A Schur complement for Rydberg atoms with blockade on an open chain of four sites

The bonds ⟨ij⟩ are 1–2, 2–3, 3–4. Each atom is 0 or 1 (excited, at energy δ), and bonded atoms are never both excited. Each allowed flip has amplitude −g. Enclose the lowest eigenvalue E₀ for
  (a) g = 1; δ = 1 on sites 1, 4 and −3 elsewhere
  (b) g = 1 on sites 1, 4 and 2 elsewhere; δ = 4 on sites 1, 4 and 2 elsewhere
  (c) g = 3; δ = 1
  (d) g = 1; δ = −3 on sites 1, 4 and −1 elsewhere

Bounds, including intermediate ones, are rounded outwards (lower ones down, upper ones up). Percentages come from the rounded numbers as printed.

(a) No off-diagonal element is positive, so by Perron–Frobenius some ground state is nonnegative and has every symmetry. Up to the site permutation (1 4)(2 3), the amplitudes (with their weights) are ψ₁ on 0000 (1), ψ₂ on 1000 (2), ψ₃ on 0100 (2), ψ₄ on 1010 (2), ψ₅ on 1001 (1). The weight w counts the configurations that share an amplitude. H is symmetric for the squared norm Σ wψ², and ⟨H⟩ = Σ wψ(Hψ)/Σ wψ². On the amplitudes, H acts as
  (Hψ)₁ = −2ψ₂ − 2ψ₃
  (Hψ)₂ = −ψ₁ + ψ₂ − ψ₄ − ψ₅
  (Hψ)₃ = −ψ₁ − 3ψ₃ − ψ₄
  (Hψ)₄ = −ψ₂ − ψ₃ − 2ψ₄
  (Hψ)₅ = −2ψ₂ + 2ψ₅

Single out ψ₃, which has the lowest diagonal entry. Call its index a, and write Hₐₖ for the coefficient of ψₖ in (Hψ)ₐ. The block Q of the other amplitudes has no positive off-diagonal element. So for any positive vector u, it exceeds the diagonal matrix of the ratios dₖ = (Qu)ₖ/uₖ by a sum of squares. Eliminating those amplitudes then proves H ≥ E, if E is below every dₖ and Σₖ HₐₖHₖₐ/(dₖ − E) ≤ Hₐₐ − E. With u = (1, …, 1) the ratios are −2, −2, −3, 0, and E = −4.49 passes:
  2/(−2 + 4.49) + 1/(−3 + 4.49) ≤ 1.4744 ≤ −3 + 4.49 = 1.49.

With u = (7, 3, 7, 1) the ratios are −6/7, −4, −17/7, −4, and E = −4.18 passes:
  2/(−6/7 + 4.18) + 1/(−17/7 + 4.18) ≤ 1.1729 ≤ −3 + 4.18 = 1.18.

For an upper bound, ψ = (7, 3, 12, 7, 1) has Hψ = (−30, −12, −50, −29, −4) and ⟨H⟩ = (−210 − 72 − 1200 − 406 − 4)/(49 + 18 + 288 + 98 + 1) = −946/227 ≤ −4.1674. Second-order perturbation theory, Hₐₐ − Σₖ HₐₖHₖₐ/(Hₖₖ − Hₐₐ), gives −3 − 2/3 − 1 ≈ −4.667, provably too low.

Hence −4.18 ≤ E₀ ≤ −4.1674, a gap of 1.1% of the trial energy's depth below the best unsymmetrized configuration (at −3). Numerically (uncertified) E₀ ≈ −4.1680, so the lower bound has 95% of the slack.

(b) Now
  (Hψ)₁ = −2ψ₂ − 4ψ₃
  (Hψ)₂ = −ψ₁ + 4ψ₂ − 2ψ₄ − ψ₅
  (Hψ)₃ = −2ψ₁ + 2ψ₃ − ψ₄
  (Hψ)₄ = −2ψ₂ − ψ₃ + 6ψ₄
  (Hψ)₅ = −2ψ₂ + 8ψ₅

Single out ψ₁. With u = (1, …, 1) the ratios are 1, 1, 3, 6, and E = −2.71 passes:
  2/(1 + 2.71) + 8/(1 + 2.71) ≤ 2.6955 ≤ 2.71.

With u = (2, 4, 1, 1) the ratios are 5/2, 7/4, −2, 4, and E = −2.36 passes:
  2/(5/2 + 2.36) + 8/(7/4 + 2.36) ≤ 2.3580 ≤ 2.36.

For an upper bound, ψ = (19, 4, 9, 2, 1) has Hψ = (−44, −8, −22, −5, 0) and ⟨H⟩ = (−836 − 64 − 396 − 20)/(361 + 32 + 162 + 8 + 1) = −7/3 ≤ −2.3333. Second-order perturbation theory gives −1/2 − 4 = −4.5, provably too low.

Hence −2.36 ≤ E₀ ≤ −2.3333, a gap of 1.1% of the trial energy's depth below the best unsymmetrized configuration (at 0). Numerically E₀ ≈ −2.3365, so the lower bound has 88% of the slack.

(c) Now
  (Hψ)₁ = −6ψ₂ − 6ψ₃
  (Hψ)₂ = −3ψ₁ + ψ₂ − 3ψ₄ − 3ψ₅
  (Hψ)₃ = −3ψ₁ + ψ₃ − 3ψ₄
  (Hψ)₄ = −3ψ₂ − 3ψ₃ + 2ψ₄
  (Hψ)₅ = −6ψ₂ + 2ψ₅

Single out ψ₁. With u = (1, …, 1) the ratios are −5, −2, −4, −4, and E = −8.34 passes:
  18/(−5 + 8.34) + 18/(−2 + 8.34) ≤ 8.2284 ≤ 8.34.

With u = (7, 5, 4, 5) the ratios are −20/7, −7/5, −7, −32/5, and E = −7.22 passes:
  18/(−20/7 + 7.22) + 18/(−7/5 + 7.22) ≤ 7.2186 ≤ 7.22.

For an upper bound, ψ = (13, 9, 7, 5, 6) has Hψ = (−96, −63, −47, −38, −42) and ⟨H⟩ = (−1248 − 1134 − 658 − 380 − 252)/(169 + 162 + 98 + 50 + 36) = −3672/515 ≤ −7.1300. Second-order perturbation theory gives −18 − 18 = −36, provably too low.

Hence −7.22 ≤ E₀ ≤ −7.1300, a gap of 1.3% of the trial energy's depth below the best unsymmetrized configuration (at 0). Numerically E₀ ≈ −7.1359, so the lower bound has 93% of the slack.

(d) Now
  (Hψ)₁ = −2ψ₂ − 2ψ₃
  (Hψ)₂ = −ψ₁ − 3ψ₂ − ψ₄ − ψ₅
  (Hψ)₃ = −ψ₁ − ψ₃ − ψ₄
  (Hψ)₄ = −ψ₂ − ψ₃ − 4ψ₄
  (Hψ)₅ = −2ψ₂ − 6ψ₅

Single out ψ₅. With u = (1, …, 1) the ratios are −4, −5, −3, −6, and E = −7 passes:
  2/(−5 + 7) ≤ 1.0000 ≤ −6 + 7 = 1.

With u = (2, 4, 1, 2) the ratios are −5, −4, −5, −13/2, and E = −6.74 passes:
  2/(−4 + 6.74) ≤ 0.7300 ≤ −6 + 6.74 = 0.74.

For an upper bound, ψ = (3, 9, 1, 4, 26) has Hψ = (−20, −60, −8, −26, −174) and ⟨H⟩ = (−60 − 1080 − 16 − 208 − 4524)/(9 + 162 + 2 + 32 + 676) = −5888/881 ≤ −6.6833. Second-order perturbation theory gives −6 − 2/3 ≈ −6.667, provably too high.

Hence −6.74 ≤ E₀ ≤ −6.6833, a gap of 8.3% of the trial energy's depth below the best unsymmetrized configuration (at −6). Numerically E₀ ≈ −6.6843, so the lower bound has 98% of the slack.